Free energy of the spin-½ Heisenberg antiferromagnet in a field on the triangular lattice at T = 6

The infinite triangular lattice has a site at each integer (x,y). Bonds join sites that differ by (1,0), (0,1) or (1,−1). Each site has Pauli matrices σ = (X, Y, Z), and H is the sum of σᵢ·σⱼ over bonds and −4 Zᵢ over sites. Bound f = −T ln tr e^(−H/T) per site.

Bounds are rounded outwards (lower ones down, upper ones up). Gaps and their scale Δ come from the printed numbers, and Δ is rounded up.

Cover the lattice with copies of a tile of N sites. The product of their Gibbs states gives Nf ≤ −T ln tr e^(−H_tile/T) + ⟨cut bonds⟩ (Gibbs–Bogoliubov). For a lower bound, put bonds related by H's symmetries in one class, and divide each coupling in the tile by the share of its class that the tiles keep. H is then the mean of that tiling's symmetric images, and as f is concave in H, Nf is at least the scaled tile's free energy.

The tile 1 = (0,−1), 2 = (0,0), repeated by (1,0) and (0,2), has these levels, with Sᶻ = ΣZᵢ/2.
total spin 0: −3
total spin 1: 1
These are without the field, which adds −8 Sᶻ.
The trace is e^(7/6) + e^(1/2) + e^(−1/6) + e^(−3/2) ≈ 5.9296, and the cut bonds add 1.2698, so f ≤ −4.7049. Scaling 1–2 by 6 makes the trace e^(3) + e^(1/3) + e^(−1) + e^(−7/3) ≈ 21.946, so f ≥ −9.2658.

The tile 1 = (0,0), 2 = (1,0), 3 = (0,1), repeated by (3,0) and (1,1), has these levels.
total spin 1/2: −3 (×2)
total spin 3/2: 3
These are without the field, which adds −8 Sᶻ.
The trace is e^(3/2) + 2e^(7/6) + e^(1/6) + 2e^(−1/6) + e^(−7/6) + e^(−5/2) ≈ 14.172, and the cut bonds add 1.1730, so f ≤ −4.9115. Scaling 1–2, 1–3, 2–3 by 3 makes the trace 2e^(13/6) + 2e^(5/6) + e^(1/2) + e^(−5/6) + e^(−13/6) + e^(−7/2) ≈ 24.288, so f ≥ −6.3800.

The tile 1 = (0,−1), 2 = (1,−1), 3 = (−1,0), 4 = (0,0), repeated by (2,0) and (0,2), has these levels.
total spin 0: −7, −3
total spin 1: −3 (×2), 1
total spin 2: 5
These are without the field, which adds −8 Sᶻ.
The trace is 3e^(11/6) + 2e^(7/6) + 4e^(1/2) + e^(−1/6) + 3e^(−5/6) + … ≈ 34.2997, and the cut bonds add 1.25043, so f ≤ −4.9900. Scaling 1–2, 1–3, 1–4, 2–4, 3–4 by 12/5 makes the trace e^(14/5) + 2e^(38/15) + 3e^(6/5) + e^(14/15) + e^(2/3) + … ≈ 59.378, so f ≥ −6.1259.

The tile 1 = (−1,0), 2 = (0,0), 3 = (1,0), 4 = (−1,1), 5 = (0,1), repeated by (5,0) and (2,1), has these levels.
total spin 1/2: −5 − 2√2, −3 − 2√3, −5, −5 + 2√2, −3 + 2√3
total spin 3/2: −3, 1 − 2√2, 1, 1 + 2√2
total spin 5/2: 7
These are without the field, which adds −8 Sᶻ.
The trace is e^(5/2) + e^(2.30) + e^(13/6) + e^(1.97) + e^(11/6) + … ≈ 83.36, and the cut bonds add 1.404, so f ≤ −5.0270. Scaling 1–2, 2–3, 1–4, 2–4, 2–5, 3–5, 4–5 by 15/7 makes the trace e^(3.46) + e^(43/14) + e^(2.98) + e^(2.65) + e^(2.45) + … ≈ 148.17, so f ≥ −5.9981.

These are the bounds from the most compact tiles found, with times that leave out that search.
N | bonds kept | f ≥ | f ≤ | time
2 | 1 of 6 | −9.2658 | −4.7049 | 0.02 s
3 | 3 of 9 | −6.3800 | −4.9115 | 0.02 s
4 | 5 of 12 | −6.1259 | −4.9900 | 0.02 s
5 | 7 of 15 | −5.9981 | −5.0270 | 0.03 s
6 | 9 of 18 | −5.9203 | −5.0561 | 0.04 s
7 | 12 of 21 | −5.7952 | −5.1004 | 0.05 s
8 | 14 of 24 | −5.7750 | −5.1095 | 0.09 s
9 | 16 of 27 | −5.7618 | −5.1164 | 0.1 s
10 | 19 of 30 | −5.6994 | −5.1453 | 0.3 s
11 | 21 of 33 | −5.6963 | −5.1472 | 1 s
12 | 24 of 36 | −5.6548 | −5.1686 | 4 s

Now order the sites by y, then x. Give each a shield, a few earlier sites, and let h be its bonds to earlier sites plus its field. By strong subadditivity, f is at least the mean over sites of ⟨h⟩ − T[S(site and shield) − S(shield)]. Each term alone is at least −T ln λmax(R), where R is e^(−h/T) traced over the site.
(0,0) has the earlier neighbours (−1,0), (1,−1), (0,−1), and R has eigenvalues 2.212, 2.311 (×2), 2.714, 2.822 (×2), 3.254, 3.834. Its shield then grows by (2,−1), (3,−1), (−2,0).
So −6 ln(3.834) gives f ≥ −8.07. The Markov entropy decomposition instead minimizes that mean over density matrices that agree wherever their images under H's symmetries overlap, with shields grown to k sites. Its gap to the best tiling's f ≤ −5.1686 is given relative to Δ = 1.23, the most that the best lower bound lets f lie below −T ln 2.
k | unknown averages | f ≥ | gap/Δ | time
3 | 17 | −5.4883 | 26% | 0.1 s
4 | 109 | −5.3982 | 19% | 0.5 s
5 | 475 | −5.3922 | 18% | 2 s
6 | 1615 | −5.3885 | 18% | 28 s

These are some uncertified averages in the density matrices that attain those bounds, with a dash where none of them holds the sites.
average | k = 3 | k = 4 | k = 6
⟨XX⟩ on (0,0), (1,0) | −0.141 | −0.124 | −0.121
⟨ZZ⟩ on (0,0), (1,0) | −0.051 | −0.035 | −0.030
⟨Z⟩ on (0,0) | 0.283 | 0.288 | 0.288
⟨ZZ⟩ on (0,0), (2,−1) | 0.354 | 0.156 | 0.111
⟨ZZ⟩ on (−1,0), (2,−1) | – | −0.117 | 0.070
⟨ZZ⟩ on (0,−1), (2,−1) | – | −0.063 | 0.093

For comparison, the high-temperature series −T ln 2 − (25/2)T⁻¹ + 51T⁻² − (1895/12)T⁻³ is no bound. It is set beside the bounds on f here.
T | k = 4 ≥ | tiles ≤ | series
24 | −17.080 | −17.019 | −17.079
12 | −9.092 | −8.972 | −9.097
6 | −5.399 | −5.168 | −5.557
3 | −3.887 | −3.468 | −6.428
3/2 | −3.442 | −2.759 | −33.497